Traces of powers of H for eight Pauli strings on four qubits

Each site has a spin ½ with Pauli matrices X, Y, Z, and a string is a product of these. From symmetries and four moments of the spectrum, bound the lowest eigenvalue E₀ of
  (a) H = 4Z₁ + 2X₁Z₃ + 2X₁Y₃ + 2Y₁Z₄ − 3Y₂X₃ − 4Y₂X₄ + 2X₁Z₂Z₃ − 2Z₁X₂Z₄
  (b) H = 2Z₁ + 2X₁Z₃ − 2X₁Y₃ − Y₁Z₄ − Y₂X₃ + Y₂X₄ − 2X₁Z₂Z₃ + 2Z₁X₂Z₄

Bounds are rounded outwards (lower ones down, upper ones up). Percentages come from the rounded numbers as printed.

(a) Let τ be the trace divided by 16, which picks out the constant term. Then τ(H) = 0 and τ(H²) = 16 + 4 + 4 + 4 + 9 + 16 + 4 + 4 = 61. The commuting pairs give
  2(4Z₁)(−3Y₂X₃) = −24Z₁Y₂X₃
  2(4Z₁)(−4Y₂X₄) = −32Z₁Y₂X₄
  2(4Z₁)(−2Z₁X₂Z₄) = −16X₂Z₄
  2(2X₁Z₃)(−4Y₂X₄) = −16X₁Y₂Z₃X₄
  2(2X₁Z₃)(2X₁Z₂Z₃) = 8Z₂
  2(2X₁Y₃)(−4Y₂X₄) = −16X₁Y₂Y₃X₄
  2(2Y₁Z₄)(−3Y₂X₃) = −12Y₁Y₂X₃Z₄
  2(−3Y₂X₃)(−4Y₂X₄) = 24X₃X₄
  2(−3Y₂X₃)(2X₁Z₂Z₃) = −12X₁X₂Y₃
  2(−4Y₂X₄)(−2Z₁X₂Z₄) = −16Z₁Z₂Y₄
  2(2X₁Z₂Z₃)(−2Z₁X₂Z₄) = −8Y₁Y₂Z₃Z₄
so H² = 61 − 24Z₁Y₂X₃ − 32Z₁Y₂X₄ − 16X₂Z₄ − 16X₁Y₂Z₃X₄ + 8Z₂ − 16X₁Y₂Y₃X₄ − 12Y₁Y₂X₃Z₄ + 24X₃X₄ − 12X₁X₂Y₃ − 16Z₁Z₂Y₄ − 8Y₁Y₂Z₃Z₄. Pairing equal strings, τ(H³) = 0 and τ(H⁴) = 61² + 24² + 32² + 16² + 16² + 8² + 16² + 12² + 24² + 12² + 16² + 8² = 7337.

By Samuelson's inequality, a value taken by a fraction w of a list is within √(variance·(1/w − 1)) of its mean. With w = 1/16, E₀ ≥ −√(61·15) = −√915 ≥ −30.2490.

The string Y₁Z₂X₄ anticommutes with every term, so −E₀ is a level of equal multiplicity, and E₀² fills at least 1/8 of the spectrum of H². For H², the variance is τ(H⁴) − τ(H²)². Here the mean is 61 and the variance is 7337 − 3721 = 3616. So E₀² ≤ 61 + √(3616·7) = 61 + 4√1582, and E₀ ≥ −14.8357.

The best mixed state proportional to (H − b)² has as its energy the lower root of τ(H²)x² − τ(H³)x − τ(H²)². From 61x² − 3721 = 0, E₀ ≤ −√61 ≤ −7.8102. To do better, start from the uniform mixture with Z₁ = −1, Y₂X₃ = Y₂X₄ = 1. With c = cos θ and s = sin θ, U = exp(iθG/2) has U†PU = cP + i·sPG if P anticommutes with G. Apply U in turn for
  G = Z₁Z₂X₃Z₄, c₁ = 4/5, s₁ = 3/5
  G = Y₁Z₃, c₂ = 24/25, s₂ = −7/25
  G = Y₁Y₃, c₃ = 24/25, s₃ = −7/25
  G = X₁X₂Z₃X₄, c₄ = 40/41, s₄ = 9/41
Only products of the fixed strings have nonzero means in the starting state, so ⟨Z₁⟩ = −c₂c₃c₄ = −4608/5125, ⟨X₁Z₃⟩ = s₂ = −7/25, ⟨X₁Y₃⟩ = c₂s₃c₄ = −1344/5125, ⟨Y₁Z₄⟩ = 0, ⟨Y₂X₃⟩ = c₁c₂c₃ = 2304/3125, ⟨Y₂X₄⟩ = c₄ = 40/41, ⟨X₁Z₂Z₃⟩ = −s₄ = −9/41, ⟨Z₁X₂Z₄⟩ = s₁c₂c₃ = 1728/3125. This gives ⟨H⟩ = 4·(−4608/5125) + 2·(−7/25) + 2·(−1344/5125) − 3·(2304/3125) − 4·(40/41) + 2·(−9/41) − 2·(1728/3125) ≤ −12.3401.

Hence −14.8357 ≤ E₀ ≤ −12.3401, a gap of 20% of the trial energy's depth below the spectrum's mean (at 0). Numerically (uncertified) E₀ ≈ −12.5665, so the lower bound has 91% of the slack.

(b) Here τ(H²) = 4 + 4 + 4 + 1 + 1 + 1 + 4 + 4 = 23. The commuting pairs give
  2(2Z₁)(−Y₂X₃) = −4Z₁Y₂X₃
  2(2Z₁)(Y₂X₄) = 4Z₁Y₂X₄
  2(2Z₁)(2Z₁X₂Z₄) = 8X₂Z₄
  2(2X₁Z₃)(Y₂X₄) = 4X₁Y₂Z₃X₄
  2(2X₁Z₃)(−2X₁Z₂Z₃) = −8Z₂
  2(−2X₁Y₃)(Y₂X₄) = −4X₁Y₂Y₃X₄
  2(−Y₁Z₄)(−Y₂X₃) = 2Y₁Y₂X₃Z₄
  2(−Y₂X₃)(Y₂X₄) = −2X₃X₄
  2(−Y₂X₃)(−2X₁Z₂Z₃) = 4X₁X₂Y₃
  2(Y₂X₄)(2Z₁X₂Z₄) = −4Z₁Z₂Y₄
  2(−2X₁Z₂Z₃)(2Z₁X₂Z₄) = −8Y₁Y₂Z₃Z₄
so H² = 23 − 4Z₁Y₂X₃ + 4Z₁Y₂X₄ + 8X₂Z₄ + 4X₁Y₂Z₃X₄ − 8Z₂ − 4X₁Y₂Y₃X₄ + 2Y₁Y₂X₃Z₄ − 2X₃X₄ + 4X₁X₂Y₃ − 4Z₁Z₂Y₄ − 8Y₁Y₂Z₃Z₄. Pairing equal strings, τ(H³) = 0 and τ(H⁴) = 23² + 4² + 4² + 8² + 4² + 8² + 4² + 2² + 2² + 4² + 4² + 8² = 825.

With w = 1/16, E₀ ≥ −√(23·15) = −√345 ≥ −18.5742.

The string Y₁Z₂X₄ anticommutes with every term, so E₀² fills at least 1/8 of the spectrum of H². Here the mean is 23 and the variance is 825 − 529 = 296. So E₀² ≤ 23 + √(296·7) = 23 + 2√518, and E₀ ≥ −8.2777.

From 23x² − 529 = 0, E₀ ≤ −√23 ≤ −4.7958. To do better, start from the uniform mixture with Z₁ = Y₂X₄ = −1, X₂Z₄ = 1. Apply U in turn for
  G = Y₁Z₂Z₃, c₁ = 4/5, s₁ = 3/5
  G = Y₁X₂Z₃Z₄, c₂ = 15/17, s₂ = −8/17
  G = Y₁X₂Y₃Z₄, c₃ = 12/13, s₃ = 5/13
  G = Z₁Z₂X₃Z₄, c₄ = 12/13, s₄ = 5/13
Then ⟨Z₁⟩ = −c₁c₂c₃ = −144/221, ⟨X₁Z₃⟩ = s₂ = −8/17, ⟨X₁Y₃⟩ = c₂s₃ = 75/221, ⟨Y₁Z₄⟩ = 0, ⟨Y₂X₃⟩ = c₂c₃s₄ = 900/2873, ⟨Y₂X₄⟩ = −c₁ = −4/5, ⟨X₁Z₂Z₃⟩ = s₁c₃ = 36/65, ⟨Z₁X₂Z₄⟩ = −c₂c₃c₄ = −2160/2873. This gives ⟨H⟩ = 2·(−144/221) + 2·(−8/17) − 2·(75/221) − 900/2873 − 4/5 − 2·(36/65) + 2·(−2160/2873) ≤ −6.6476.

Hence −8.2777 ≤ E₀ ≤ −6.6476, a gap of 25% of the trial energy's depth below the spectrum's mean (at 0). Numerically E₀ ≈ −6.7951, so the lower bound has 91% of the slack.